Zero-point energy of HCP with the exact kinetic energy

In HCP, let ρ₁ and ρ₂ be the vectors from the central C to H and P, in units of 1.071 and 1.533 Å, and θ the angle between them. Put uᵢ = 1/|ρᵢ|, zᵢ = 1 − uᵢ and d = cos θ + 1. With the commonest isotopes and the centre of mass removed, in cm⁻¹,

H = −14.58∇₁² − 0.2316∇₂² − (1.107∇₁ + 0.7732∇₂)² + V₁ + V₂ + (14.58u₁² + 0.2316u₂²)(910d + 406d²) + W,
V₁ = 175000z₁² + 16000z₁³ + 20000z₁⁶,
V₂ = 580000z₂² − 797000z₂³ + 40000000z₂⁶,
W = −12000z₁z₂.

The potential was fitted to B3LYP/def2-TZVPP gradients near equilibrium, except for the sixth powers, which were added to keep each Vᵢ above most of its quadratic term. The rounded numbers define H. Bound the lowest of its levels E₀ ≤ E₁ ≤ … with zero angular momentum. All claims are about this model, not about experiment.

Bounds, including any figure marked "at least", are rounded outwards (lower ones down, upper ones up), and the coefficients of inequalities in the safe direction. Gaps and percentages come from the printed bounds.

Three steps lead to a solvable operator below H. The term with the sum of gradients is the central C atom's kinetic energy, which is nonnegative and is dropped. By Sturm's theorem V₁ ≥ 167000z₁² and V₂ ≥ 477000z₂². And completing squares, −12000z₁z₂ ≥ −1640z₁² − 22000z₂².

At zero angular momentum ψ depends only on the lengths ρᵢ and on c = cos θ, and on ρ₁ρ₂ψ each −∇ᵢ² acts as −∂²/∂ρᵢ² + uᵢ²L², with L² = −∂_c(1 − c²)∂_c. What is left therefore separates, since both bonds see the same angular operator L² + 910d + 406d². Its lowest levels λ are at least 42.59 and 129.43, as found in Legendre polynomials with the potential among high degrees replaced by its minimum.

Each bond is then a Kratzer problem k(−∂²/∂ρ² + λu²) + Dz², with levels D(1 − g/n²) for g = D/k and n = v + ½ + √(g + λ + ¼), v = 0, 1, …. For C–H, k = 14.58 and D = 167000 − 1640 = 165360, so g ≈ 11341.6 and the lowest has n − √g ≈ 0.700943 and an energy of at least 2155.43. For C–P, k = 0.2316 and D = 477000 − 22000 = 455000, so g ≈ 1964590 and the lowest has n − √g ≈ 0.515282 and an energy of at least 334.35. Adding the two bonds' energies at the same λ, for quanta (v₁, v₂, angular), gives E₀ ≥ 2489.78 from (0, 0, 0), E₁ ≥ 3137.61 from (0, 1, 0), E₂ ≥ 3739.64 from (0, 0, 1) and E₃ ≥ 3784.06 from (0, 2, 0) (200 ms).

That bound on E₀ is 537 under the best upper bound below, or 18% of E₀. In the best trial state below (uncertified), the central atom's kinetic energy accounts for 360 of it, the lowered stretching curves for 98 and the cross terms for 22; the other 57 is gained by relaxing the state.

Temple's inequality needs a bound on E₁ above E₀ ≈ 3026.3, and 3137.61 leaves a margin of only 110. Call the separable operator H₀. The levels of H₀ + t(H − H₀) rise with t, so a lower bound at one t holds at all larger t, and for H. If at some t a level's Ritz value is under the known bound on the next, Lehmann's method bounds that level and all lower ones from below. Starting from the separable state (0, 0, 1), with 520 functions (26 s):

t | known | Ritz value of the level beneath, at this t | new bounds
0.4 | E₂ ≥ 3739.64 | 3683.2 | E₁ ≥ 3683.2

Now take ρ₁^105.3 exp(−105ρ₁) ρ₂^837 exp(−836ρ₂) (1 − cos θ)^38 times a polynomial in ρ₁, ρ₂ and cos θ. All integrals are rational multiples of its norm (3.2 s). The Ritz energy ε is an upper bound, and with E₁ ≥ 3683.2 and the variance σ², Temple's lower bound is ε − σ²/(3683.2 − ε), provided that the denominator is positive.

degree | functions | ε | σ² | Temple's bound | gap/E₀
0 | 1 | 3039 | 53700 | 2954 | 2.8%
2 | 10 | 3026.7 | 1578 | 3024.2 | 0.083%
4 | 35 | 3026.350 | 46.87 | 3026.278 | 0.0024%
6 | 84 | 3026.3445 | 0.6986 | 3026.3434 | 3.6×10⁻⁵%
8 | 165 | 3026.34442 | 0.007695 | 3026.34440 | 6.6×10⁻⁷%

So 3026.34440 ≤ E₀ ≤ 3026.34442 for HCP. The harmonic frequencies of this H are 3352.9, 1336.9, 703.3 and 703.3, and half their sum, 3048.2, is too high by at least 21. The best state has ⟨z₁⟩ = 0.0126, ⟨z₂⟩ = 0.00259 and ⟨d⟩ = 0.026, uncertified.

Gaps and ratios use the printed bounds unless stated. Intermediate decimals and uncertified values are each rounded from full precision, but the half sum and the gain from relaxing use the printed ones. The final lower bound is the row of degree 8.